Order of two Bloch levels at Γ in a square lattice with plane group p4gm

A particle in the infinite continuum has H = −∇² + V, with

V = −1.5 C₁ + 0.6 C₂ − C₃ + 0.6 C₄
C₁ = cos x cos y
C₂ = cos 2x + cos 2y
C₃ = sin 2x sin y − sin x sin 2y
C₄ = cos 2x cos 2y

Lengths are in units of a/2π and energies of (2πħ/a)²/2m, for a square of side a. Reciprocal vectors G = (h, j) have integer entries, and |G|² = h² + j².

At Bloch vector k = (0, 0), sector A is even under (x, y) → (x + π, −y + π), and odd under (−x + π, y + π). Sector B is odd under (−x + π, y + π) and (−y + π, −x + π). Bound their lowest levels, E_A and E_B, and Δ = E_B − E_A.

Bounds are rounded outwards (lower ones down, upper ones up). Percentages and bounds on Δ come from the printed numbers.

Term by term V ≥ −(1.5×1 + 0.6×2 + 1×2 + 0.6×1) = −5.3, and subdividing the cell proves V ≥ v = −1.65.

Sector A has symmetrized waves of kinetic energy 1, 2, 4, …, of which twelve are needed.

function | kinetic energy t | mean square
f₁ = sin y | 1 | 1/2
f₂ = sin x cos y | 2 | 1/4
f₃ = sin 2x | 4 | 1/2
f₄ = cos 2x sin y | 5 | 1/4
f₅ = cos x sin 2y | 5 | 1/4
f₆ = sin 2x cos 2y | 8 | 1/4
f₇ = sin 3y | 9 | 1/2
f₈ = sin 3x cos y | 10 | 1/4
f₉ = sin x cos 3y | 10 | 1/4
f₁₀ = cos 3x sin 2y | 13 | 1/4
f₁₁ = cos 2x sin 3y | 13 | 1/4
f₁₂ = sin 3x cos 3y | 18 | 1/4

C₁f₁ = (1/2) f₅
C₂f₁ = −(1/2) f₁ + f₄ + (1/2) f₇
C₃f₁ = −(1/2) f₂ + (1/2) f₃ − (1/2) f₆ + (1/2) f₉
C₄f₁ = −(1/2) f₄ + (1/2) f₁₁
Vf₁ = −0.3 f₁ + 0.5 f₂ − 0.5 f₃ + 0.3 f₄ − 0.75 f₅ + 0.5 f₆ + 0.3 f₇ − 0.5 f₉ + 0.3 f₁₁
C₁f₂ = (1/4) f₃ + (1/4) f₆
C₂f₂ = (1/2) f₈ + (1/2) f₉
C₃f₂ = −(1/4) f₁ + (1/4) f₄ + (1/4) f₅ − (1/4) f₇ − (1/4) f₁₀ + (1/4) f₁₁
C₄f₂ = −(1/4) f₂ + (1/4) f₈ − (1/4) f₉ + (1/4) f₁₂
Vf₂ = 0.25 f₁ − 0.15 f₂ − 0.375 f₃ − 0.25 f₄ − 0.25 f₅ − 0.375 f₆ + 0.25 f₇ + 0.45 f₈ + 0.15 f₉ + 0.25 f₁₀ − 0.25 f₁₁ + 0.15 f₁₂

So f₁ has energy θ = 1 − 0.3 = 0.7, and squared couplings (after normalization) w₂ = 0.5²/2 = 0.125, w₃ = 0.5² = 0.25, w₄ = 0.3²/2 = 0.045, w₅ = 0.75²/2 = 0.28125, w₆ = 0.5²/2 = 0.125, w₇ = 0.3² = 0.09, w₉ = 0.5²/2 = 0.125 and w₁₁ = 0.3²/2 = 0.045. Orthogonal to f₁ and f₂, H ≥ t + v ≥ 4 − 1.65 = 2.35. So E = 0.373 is a lower bound if the Schur complement of H − E on f₁ and f₂ is nonnegative. Each other function lowers that by at most the product of its couplings over t + v − E, which leaves 1/2 × [[a, b], [b, c]], with
a = 0.327 − 0.25/1.977 − 0.32625/2.977 − 0.125/5.977 − 0.09/6.977 − 0.125/7.977 − 0.045/10.977 ≥ 0.0373
c = 0.7385 − 0.140625/1.977 − 0.0625/2.977 − 0.0703125/5.977 − 0.0625/6.977 − 0.1125/7.977 − 0.0625/10.977 − 0.01125/15.977 ≥ 0.6051
|b| = |0.25 − 0.1875/1.977 − 0.05625/2.977 + 0.09375/5.977 − 0.075/6.977 + 0.0375/7.977 + 0.0375/10.977| ≤ 0.1494
As a > 0 and ac ≥ b², E_A ≥ 0.373. From above, f₁ + u f₂ has energy (0.7 + 0.5 u + 0.925 u²)/(1 + 0.5 u²), and u = −0.4 gives E_A ≤ 0.600.

Sector B starts at t = 1, 5, 9, …, of which twelve are needed.

function | t | mean square
g₁ = cos x + cos y | 1 | 1
g₂ = cos 2x cos y + cos x cos 2y | 5 | 1/2
g₃ = cos 3x + cos 3y | 9 | 1
g₄ = sin 3x sin y − sin x sin 3y | 10 | 1/2
g₅ = cos 3x cos 2y + cos 2x cos 3y | 13 | 1/2
g₆ = cos 4x cos y + cos x cos 4y | 17 | 1/2
g₇ = sin 4x sin 2y − sin 2x sin 4y | 20 | 1/2
g₈ = cos 5x + cos 5y | 25 | 1
g₉ = cos 4x cos 3y + cos 3x cos 4y | 25 | 1/2
g₁₀ = sin 5x sin y − sin x sin 5y | 26 | 1/2
g₁₁ = cos 5x cos 2y + cos 2x cos 5y | 29 | 1/2
g₁₂ = sin 5x sin 3y − sin 3x sin 5y | 34 | 1/2

C₁g₁ = (1/2) g₁ + (1/2) g₂
C₂g₁ = (1/2) g₁ + g₂ + (1/2) g₃
C₃g₁ = (1/2) g₄
C₄g₁ = (1/2) g₂ + (1/2) g₅
Vg₁ = −0.45 g₁ + 0.15 g₂ + 0.3 g₃ − 0.5 g₄ + 0.3 g₅
C₁g₄ = (1/4) g₇
C₂g₄ = −(1/2) g₄ + (1/2) g₁₀
C₃g₄ = (1/4) g₁ − (1/2) g₂ + (1/4) g₅ + (1/4) g₆ − (1/4) g₈ − (1/4) g₉ + (1/4) g₁₁
C₄g₄ = −(1/4) g₄ − (1/4) g₁₀ + (1/4) g₁₂
Vg₄ = −0.25 g₁ + 0.5 g₂ − 0.45 g₄ − 0.25 g₅ − 0.25 g₆ − 0.375 g₇ + 0.25 g₈ + 0.25 g₉ + 0.15 g₁₀ − 0.25 g₁₁ + 0.15 g₁₂

Here θ = 1 − 0.45 = 0.55, and w₂ = 0.15²/2 = 0.01125, w₃ = 0.3² = 0.09, w₄ = 0.5²/2 = 0.125 and w₅ = 0.3²/2 = 0.045. Keeping g₁ and g₄, with E = 0.5135 below 5 − 1.65:
a = 0.0365 − 0.01125/2.8365 − 0.09/6.8365 − 0.045/10.8365 ≥ 0.01521
c = 4.51825 − 0.125/2.8365 − 0.03125/10.8365 − 0.03125/14.8365 − 0.0703125/17.8365 − 0.09375/22.8365 − 0.01125/23.8365 − 0.03125/26.8365 − 0.01125/31.8365 ≥ 4.45915
|b| = |−0.25 − 0.0375/2.8365 + 0.0375/10.8365| ≤ 0.25976
As a > 0 and ac ≥ b², E_B ≥ 0.5135. From above, g₁ + u g₄ has energy (0.55 − 0.5 u + 4.775 u²)/(1 + 0.5 u²), and u = 0.055 gives E_B ≤ 0.5362.

So far −0.0865 ≤ Δ ≤ 0.1632, which leaves the order open. Now let P project on a sector's n functions of least kinetic energy, listed above or not. Ritz's upper bound ignores the rest. Schur's lower bound keeps the couplings to them, but lowers V to −1.65 among them. Aronszajn's lowers W = V + 1.65 ≥ 0 to WP(PWP)⁻¹PW, and also bounds the second level, which Temple's inequality needs.

sector | n | Ritz (upper) | Schur | Aronszajn | Temple | (upper − best lower)/splitting | time
A | 1 | 0.70 | 0.03 | 0.15 | −87.07 | 970% | 3 ms
A | 3 | 0.57 | 0.40 | 0.42 | −0.13 | 265% | 3 ms
A | 7 | 0.482 | 0.458 | 0.459 | 0.319 | 41% | 3 ms
A | 17 | 0.46173 | 0.46156 | 0.46156 | 0.45859 | 0.30% | 3 ms
A | 40 | 0.46157508 | 0.46157503 | 0.46157503 | 0.46157317 | 8.8×10⁻⁵% | 4 ms
B | 1 | 0.550 | 0.512 | 0.513 | 0.453 | 65% | 4 ms
B | 3 | 0.537 | 0.515 | 0.516 | 0.495 | 37% | 2 ms
B | 7 | 0.518279 | 0.518245 | 0.518246 | 0.518082 | 0.058% | 2 ms
B | 16 | 0.51824792 | 0.51824790 | 0.51824790 | 0.51824777 | 3.5×10⁻⁵% | 4 ms

Hence 0.05667282 ≤ Δ ≤ 0.05667289, and A is lower. Among all the levels at this k (uncertified), E_A is shared by bands 2 and 3 and E_B is band 4.

First-order perturbation theory gives Δ = −0.15, with the wrong sign. Second order gives 0.7 − 0.125/1 − 0.25/3 − 0.32625/4 − 0.125/7 − 0.09/8 − 0.125/9 − 0.045/12 ≈ 0.3633581 for A, which is provably too low, by about 173% of |Δ|. For B it gives 0.55 − 0.01125/4 − 0.09/8 − 0.125/9 − 0.045/12 ≈ 0.5182986, which is provably too high, by about 0.089% of |Δ|.

Against E_B ≈ 0.51824790 (from a more precise calculation), at n = 7 the Ritz value, 0.51827811, is 0.00003021 too high and the Schur bound, 0.51824596, is 0.00000194 too low. The omitted part of the state has mean kinetic energy 28 and mean potential −0.002 (uncertified), where the bound assumes −1.65. Giving every omitted function the least of their kinetic energies, 25, makes the Schur bound 0.51824107, which multiplies its error by 3.5. Using the floor −5.3 instead makes the Schur bound 0.51824071, which multiplies its error by 3.7.